Certified correlations of the spin-(½, ½, ½, 3/2) Heisenberg chain with bond pattern J, J, J′, J′

Each cell n ∈ ℤ has spins aₙ, bₙ, cₙ and dₙ of lengths ½, ½, ½ and 3/2 (ħ = 1), and

H = Σₙ [aₙ·bₙ + bₙ·cₙ + 0.5 (cₙ·dₙ + dₙ·aₙ₊₁)].

Bound the mean of O = bₙ·dₙ, averaged over n, in every ground state, and then other correlations.

Bounds, including those on probabilities, are rounded outwards (lower ones down, upper ones up). Widths and probabilities come from the printed bounds.

The spectrum of O runs from −1.25 to 0.75. A matrix-product state of bond dimension χ = 32 has energy at most U = −1.8504 per cell. A ground state of H is a trial state for H + tΣₙO, so if that operator's energy is at least L(t), then t⟨O⟩ ≥ L(t) − U.

For t = 0.25, that operator is the sum of the translates of

K = a₂·b₂ + b₂·c₂ + 0.5 c₂·d₂ + 0.5 d₁·a₂ + 0.25 b₂·d₂.

The lowest sectors of K begin at −1.682 for total spin ½, −1.704 for 3/2 and −1.7191 for 5/2. So ⟨O⟩ ≥ (−1.720 + 1.8504)/0.25 ≥ 0.521.

For t = −0.5, take

K = a₂·b₂ + b₂·c₂ + 0.5 c₂·d₂ + 0.5 d₁·a₂ − 0.5 b₂·d₂.

The lowest sectors of K begin at −1.888 for total spin ½, −2.043 for 3/2 and −2.2014 for 5/2. So ⟨O⟩ ≤ (−2.202 + 1.8504)/(−0.5) ≤ 0.704.

Averaged over translations, any state's density matrix on the consecutive sites b₁, c₁, d₁, a₂, b₂, c₂, d₂, a₃, b₃ (written b₁…b₃) has equal marginals on its first and last five spins. Minimizing the energy over all such matrices, at round values of t picked with hindsight from the optimization below, gives:

t | L(t) | ⟨O⟩
−0.5 | −2.179 | ≤ 0.658
−0.2 | −1.9786 | ≤ 0.641
−0.1 | −1.9150 | ≤ 0.646
0.05 | −1.8238 | ≥ 0.532
0.1 | −1.7947 | ≥ 0.557
0.2 | −1.7394 | ≥ 0.555

With t optimized for each side, and shown rounded, the interval closes as follows. Each row rests on separate certificates, which are not printed. Widths are fractions of the operator's spectral range.

best cluster tried of each length, by L(0) | L(0) | best t (lower, upper) | ⟨O⟩ | width | time
d₁…d₂ | −1.867 | 0.27, −0.56 | 0.525 to 0.702 | 8.9% | 0.2 s
c₁…d₂ | −1.867 | 0.27, −0.55 | 0.525 to 0.701 | 8.8% | 0.3 s
b₁…d₂ | −1.862 | 0.22, −0.40 | 0.531 to 0.685 | 7.7% | 0.4 s
a₁…d₂ | −1.8552 | 0.162, −0.23 | 0.551 to 0.652 | 5.1% | 0.7 s
b₁…b₃ | −1.8535 | 0.135, −0.175 | 0.559 to 0.641 | 4.1% | 2 s

Without any U, b₁…b₃ allows −1.25 to 0.75; with U = −1.24999 (χ = 1), −1.128 to 0.75; with U = −1.833 (χ = 2), 0.479 to 0.690.

The same method bounds other means. The last two columns, from the density matrix that gives L(0) and from the trial state, are uncertified.

operator | spectral range | proved on b₁…b₃ | width | at L(0) | trial state
aₙ·bₙ | 1 | −0.469 to −0.383 | 8.6% | −0.427 | −0.425
cₙ·dₙ | 2 | −1.060 to −0.933 | 6.4% | −1.000 | −1.001
aₙ·cₙ | 1 | 0.169 to 0.210 | 4.1% | 0.191 | 0.186
bₙ·dₙ | 2 | 0.559 to 0.641 | 4.1% | 0.603 | 0.596
cₙ·aₙ₊₁ | 1 | 0.171 to 0.207 | 3.6% | 0.190 | 0.187
aₙ·dₙ | 2 | −0.626 to −0.454 | 8.6% | −0.542 | −0.516
bₙ·aₙ₊₁ | 1 | −0.185 to −0.112 | 7.3% | −0.148 | −0.142
aₙ·aₙ₊₁ | 1 | 0.094 to 0.162 | 6.8% | 0.132 | 0.115
bₙ·bₙ₊₁ | 1 | 0.102 to 0.159 | 5.7% | 0.132 | 0.124

These averages over n have consequences. The spins aₙ and bₙ are entangled for at least some n, as −0.383 < −0.25, the limit for separable states, and form a singlet with mean probability 63.3 to 71.9%. The spins cₙ and dₙ are entangled for at least some n, as −0.933 < −0.75.